How much frustration a ferromagnet on the frustrated bilayer square-octagon lattice survives, J = (J₁, −1, −0.5, −1, −1)

Spins 1/2 sit on the infinite frustrated bilayer square-octagon lattice. Its 2D cell has eight sites (A1 to A8), and A5(0,−1) is A5 shifted by (0,−1) cells. Each cell's 28 bonds form five symmetry classes:
class 1, J₁ > 0: A1–A2, A1–A8, A2–A5, A3–A4, A3–A7, A4–A6, A5–A8, A6–A7 (in a layer, making squares)
class 2, J₂ = −1: A1–A5(0,−1), A2–A8(−1,0), A3–A6(−1,0), A4–A7(0,1) (in a layer, making dimers)
class 3, J₃ = −0.5: A1–A7, A2–A3, A4–A5, A6–A8 (rungs, making dimers)
class 4, J₄ = −1: A1–A3, A1–A6, A2–A4, A2–A7, A3–A5, A4–A8, A5–A6, A7–A8 (diagonals between the layers, making squares)
class 5, J₅ = −1: A1–A4(0,−1), A2–A6(−1,0), A3–A8(−1,0), A5–A7(0,1) (diagonals between the layers, making dimers)
H = Σ J Sᵢ·Sⱼ counts each bond once, with ħ = 1. Bound J₁*, the largest J₁ at which the fully polarized state is a ground state.

Bounds are rounded outwards (lower ones down, upper ones up). Gaps and percentages come from the printed bounds.

Let p₁, p₂, p₃, p₄, p₅ average the singlet projector Π = 1/4 − S·S by class. A cell's energy exceeds the polarized state's by −8J₁p₁ + 4p₂ + 2p₃ + 8p₄ + 4p₅. Three spins obey aΠ₁₂ + bΠ₂₃ ≥ Π₁₃/(1/a + 1/b) for a, b > 0, like conductances in series. The path A1–A7–A2 spans a class-1 bond. Sharing each ferromagnetic coupling among that path's symmetry copies gives 1/4 to its one class-3 bond and 1 to its one class-4 bond. So J₁* ≥ 1/(4 + 1) = 1/5.

To test a magnon, tilt the spins by small angles proportional to u = 0, 1, 0, 1, 0, 0, 1, 1 on A1, A2, A3, A4, A5, A6, A7, A8 in every cell. A bond's Π is then proportional to (Δu)², and by class Σ(Δu)² is 8 × 1² = 8, 0, 4 × 1² = 4, 0 and 4 × 1² = 4. So J₁* ≤ (0.5 × 4 + 4)/8 = 3/4 = 0.75.

Each of these optimized states lies below the polarized one for J₁ over its entry, by interval arithmetic.
state | J₁* ≤
two magnons over 3000 nearby relative positions, with Bloch phases (0°, 0°) per cell | 0.667
three magnons over 9000 nearby relative positions, with Bloch phases (0°, 0°) per cell | 0.691
four magnons over 12000 nearby relative positions, with Bloch phases (0°, 0°) per cell | 0.663
eight unentangled spins, repeated by (1,0) (0,1), with p₁ = 0.50 | 0.751
one 16-site cluster, repeated by (1,1) (1,−1), with p₁ = 0.69 | 0.584
one 16-site cluster joined by three 4-site gates, repeated by (1,0) (0,2), with p₁ = 0.68 | 0.580

Spread the coefficients of −8J₁p₁ + 4p₂ + 2p₃ + 8p₄ + 4p₅ over a cluster to make an operator W, perhaps with added terms whose weights cancel over equivalent places. If W ≥ 0, then summing its symmetry copies shows that no state lies below the polarized one, so J₁* ≥ J₁. Here are six of 50 clusters tried with tuned weights, each the best trade-off of bound and simplicity in its size range, except IV, picked as a weaker contrast:
I, a tetrahedron with two of its eight neighbours: A1, A7, A4(0,−1), A5(0,−1), A2(0,−1), A3(0,−1)
II, a class-3 bond with its six neighbours: A1, A7, A4(0,−1), A5(0,−1), A2, A3, A6, A8
III, A1 with its seven neighbours and three further sites: A1, A5(0,−1), A7, A4(0,−1), A2, A8, A4, A3, A6, A2(1,0), A8(−1,0)
IV, a class-4 square with eight of its twelve neighbours: A1, A3, A5, A6, A2, A4, A7, A8, A1(0,1), A3(1,0), A5(0,−1), A6(−1,0)
V, a tetrahedron with its eight neighbours and one further site: A1, A2, A3, A7, A4, A5, A6, A8, A4(0,−1), A5(0,−1), A6(−1,0), A8(−1,0), A1(−1,0)
VI, a class-4 bond with its ten neighbours and two further sites: A1, A3, A2, A7, A4, A8, A5, A6, A4(0,−1), A8(−1,0), A5(0,−1), A6(−1,0), A1(−1,0), A3(0,−1)
The table has the best J₁ at which a search by Newton's method certified each, to 0.001, with the number of free weights in brackets.
cluster | sites | equal weights | tuned weights | added pair terms | added four-site terms | gap relative to 0.580 | seconds
I | 6 | 0.360 | 0.433 (2) | none free | none free | 25% | 0.1
II | 8 | 0.390 | 0.494 (2) | none free | none free | 15% | 0.5
III | 11 | 0.355 | 0.511 (10) | 0.518 (20) | not run | 11% | 3
IV | 12 | 0.465 | 0.465 (1) | 0.465 (2) | not run | 20% | 0.6
V | 13 | 0.358 | 0.530 (27) | 0.533 (57) | not run | 8.1% | 45
VI | 14 | 0.384 | 0.531 (14) | 0.534 (28) | not run | 7.9% | 19

At J₁ = 0.51, number the sites of III from 1 to 11 and share out these weights evenly:
Π, class 1, total −4.08: −1.94 over 1–5, 1–6; −1.93 over 3–8, 3–9; −0.21 over 7–8, 7–9
Π, class 2, total 4: 1.72 over 1–2; 1.68 over 3–4; 0.6 over 5–11, 6–10
Π, class 3, total 2: 0.9 over 1–3; −0.65 over 2–4; 1.75 over 5–8, 6–9
Π, class 4, total 8: 3.95 over 1–8, 1–9; 3.7 over 3–5, 3–6; 0.35 over 5–7, 6–7
Π, class 5, total 4: 1.69 over 1–4; 1.65 over 2–3; 0.66 over 8–11, 9–10
Interval Cholesky factorization proves W ≥ 0.0066 outside the polarized multiplet, where it vanishes, so J₁* ≥ 0.51. The table's 0.511 comes from a separate certificate at that J₁, with the weights tuned to seven decimals.

The best lower bound is the table's entry for VI with added pair terms, whose certificate isn't printed. So 0.534 ≤ J₁* ≤ 0.580. Cluster VI closes 88% of the distance from 0.2 to 0.580. The softest single magnon found would put the threshold at 0.750, which the state of one 16-site cluster joined by three 4-site gates proves too high by at least 0.170.